Frustrating spins 1/2 and 1 on a 10-site fragment of the kagome lattice

Sites 1, 5, 8 have spin s = 1; sites 2, 3, 4, 6, 7, 9, 10 have spin s = 1/2. H = Σ J Sᵢ·Sⱼ over 13 bonds:
J = 4 on 1–2, 2–5, 4–5, 5–8, 6–8, 8–9, 8–10
J = −1 on 2–4, 3–6, 6–7, 9–10
J = x on 3–7, 5–6
As x rises from 0, bound the first point x* at which the ground state's total spin changes.

Bounds are rounded outwards (lower ones down, upper ones up), and the intercepts and slopes of the states' lines are rounded up. Percentages come from the printed bounds.

Write H = A + xB. For x ≤ 0, Lieb–Mattis applies to the sublattices {1,3,5,6,7,9,10} and {2,4,8}, of spins 2×1 + 5×1/2 = 9/2 and 2×1/2 + 1 = 2, so S = 5/2. Let E be the lowest energy with S = 5/2, and F that of the other 6 sectors. Certified diagonalization (<0.1 s) gives, at x = 0:
S | multiplets | energy ≥ | slope ⟨B⟩ ≤
1/2 | 145 | −22.792 | 0.666
3/2 | 207 | −23.284 | −0.312
5/2 | 174 | −23.680 | 0.681
7/2 | 99 | −19.405 | 0.683
9/2 | 38 | −11.356 | 0.664
11/2 | 9 | −0.155 | 0.701
The one sector left out has energy ≥ 14.999.

Split B into solvable pieces:
  S₃·S₇ ≥ −(1/2)×(1/2 + 1) = −0.75
  S₅·S₆ ≥ −(1/2)×(1 + 1) = −1
So B ≥ −0.75 − 1 = −1.75. By Weyl, F ≥ −23.284 − 1.75x while E's state at x = 0 gives E ≤ −23.679 + 0.681x, so x* ≥ 0.395/2.431 ≥ 0.162.

E and F are concave, so they lie above their chords and below their states' lines ⟨A⟩ + x⟨B⟩. The spin holds while one of E's lines is under F's chords, and has changed once one of F's lines is under E's chords. A coarse scan first finds the spin changed at x = 0.5, so start there.
x = 0.5: E ≥ −23.342 with line −23.676 + 0.669x, and F ≥ −23.443 (S = 3/2) with line −23.281 − 0.323x.
  −23.676 + 0.669x minus F's chord is −0.392 at 0 and 0.1015 at 0.5, so x* ≥ 0.5×0.392/0.4935 ≥ 0.3971.
  −23.281 − 0.323x minus E's chord is 0.399 at 0 and −0.1005 at 0.5, so x* ≤ 0.5×0.399/0.4995 ≤ 0.3994.
x = 0.398: E ≥ −23.4102 with line −23.6773 + 0.6714x, and F ≥ −23.4101 (S = 3/2) with line −23.2823 − 0.3208x.
  −23.6773 + 0.6714x minus F's chord is −0.3933 at 0 and 0.0000172 at 0.398, so x* ≥ 0.398×0.3933/0.3933172 ≥ 0.3979.
  −23.2823 − 0.3208x minus E's chord is 0.0002216 at 0.398 and −0.1007 at 0.5, so x* ≤ 0.398 + 0.102×0.0002216/0.1009216 ≤ 0.3983.

So 0.3979 ≤ x* ≤ 0.3983. The width is 0.10% of the lower end, and Weyl's bound reached 41% of that end. To first order in x, S = 3/2 would cross at (−23.284 + 23.68)/(0.681 + 0.312) ≈ 0.399. Classical spins start to cant near 0.500. Further diagonalization finds a ground state with S = 3/2 at x = 0.4, 0.5, 1, 1.5, 2 and 3; S = 1/2 at x = 5 and 10.